Temple and Schur bounds for Mn₄ as a centred triangle

All 4 sites are Mn³⁺ (s = 2). H = Σ J Sᵢ·Sⱼ over 6 bonds (model values, cm⁻¹):
J = −8 on 2–3, 2–4, 3–4
J = 5 on 1–2
J = 4 on 1–3, 1–4
Bound E(S), the lowest energy of total spin S, and find the ground state's spin.

Bounds are rounded outwards (lower ones down, upper ones up), and the squared elements w and the terms of Schur's sum are rounded up. Errors and differences come from the printed numbers.

With S(…) summing spins, H is H₀ = −8 S₂·S₄ − 8 S(2,4)·S₃ + 4 S₁·S(2,3,4) plus V = S₁·S₂. If S(2,4) and S(2,3,4) have spins a and b, H₀ has Kambe's levels ε = −6 b(b+1) + 2 S(S+1) + 60. Also S₁·S₂ ≥ −2×(2 + 1) = −6.

By Weyl, a sector's nth level is at least its nth ε − 6; ρ is this bound for n = 2. Its first Kambe state has ⟨H⟩ = η ≥ E, where each bond of V adds J × projection factors × the dot product of the groups it joins. V's squared elements w to other states follow from 6j symbols, and only nonzero ones are listed. Temple gives E ≥ η − Σw/(ρ − η) if η < ρ. The Schur complement gives E ≥ L if L < ρ and Σ w/(ε − 6 − L) ≤ η − L.

S = 4, 15 multiplets: (a, b) = (4, 6) at ε = −152, (3, 5) at −80, (4, 5) at −80, (2, 4) at −20, …
  η = −152 + 1×(1/3)×(−14) = −470/3, between −156.666667 and −156.666666, and ρ = −86.
  To (3, 5) at −80: w < 1.5758
  To (4, 5) at −80: w < 0.52526
  Temple: E ≥ −156.666667 − 2.10106/70.666666 ≥ −156.6964.
  Schur: L = −156.6964 works, as 1.5758/70.6964 + 0.52526/70.6964 ≤ 0.02229 + 0.00743 = 0.02972 ≤ 0.029733.

S = 5, 10 multiplets: (a, b) = (4, 6) at ε = −132, (3, 5) at −60, (4, 5) at −60, (2, 4) at 0, …
  η = −132 + 1×(1/3)×(−9) = −135, and ρ = −66.
  To (3, 5) at −60: w < 2.8637
  To (4, 5) at −60: w < 0.95455
  Temple: E ≥ −135 − 3.81825/69 ≥ −135.0554.
  Schur: L = −135.0553 works, as 2.8637/69.0553 + 0.95455/69.0553 ≤ 0.04147 + 0.013823 = 0.055293 ≤ 0.0553.

Diagonalization certifies −156.694863 ≤ E(4) ≤ −156.694862. Errors from that upper end, relative to η − E ≈ −156.666666 + 156.694862 = 0.028196, with Schur and Ritz keeping the lowest Kambe states exactly:
  Weyl: ≥ −158 (4629%)
  Temple: ≥ −156.6964 (5.5%)
  1 state: ≥ −156.6964 (5.5%), ≤ −156.666666 (100%)
  3 states: ≥ −156.694864 (<0.01%), ≤ −156.694844 (0.064%)
With the true second level, about −83.254, in place of ρ, Temple's formula would give −156.666666 − 2.10106/73.412666 ≈ −156.69529, an error of 1.5%.

For other spins Weyl gives E(6) ≥ −114 from (4, 6), E(3) ≥ −102 from (3, 5), E(7) ≥ −86 from (4, 6), and no less for the rest. So S = 4 is lowest, by between −135.0553 + 156.694862 = 21.639562 and −135 + 156.694863 = 21.694863 cm⁻¹.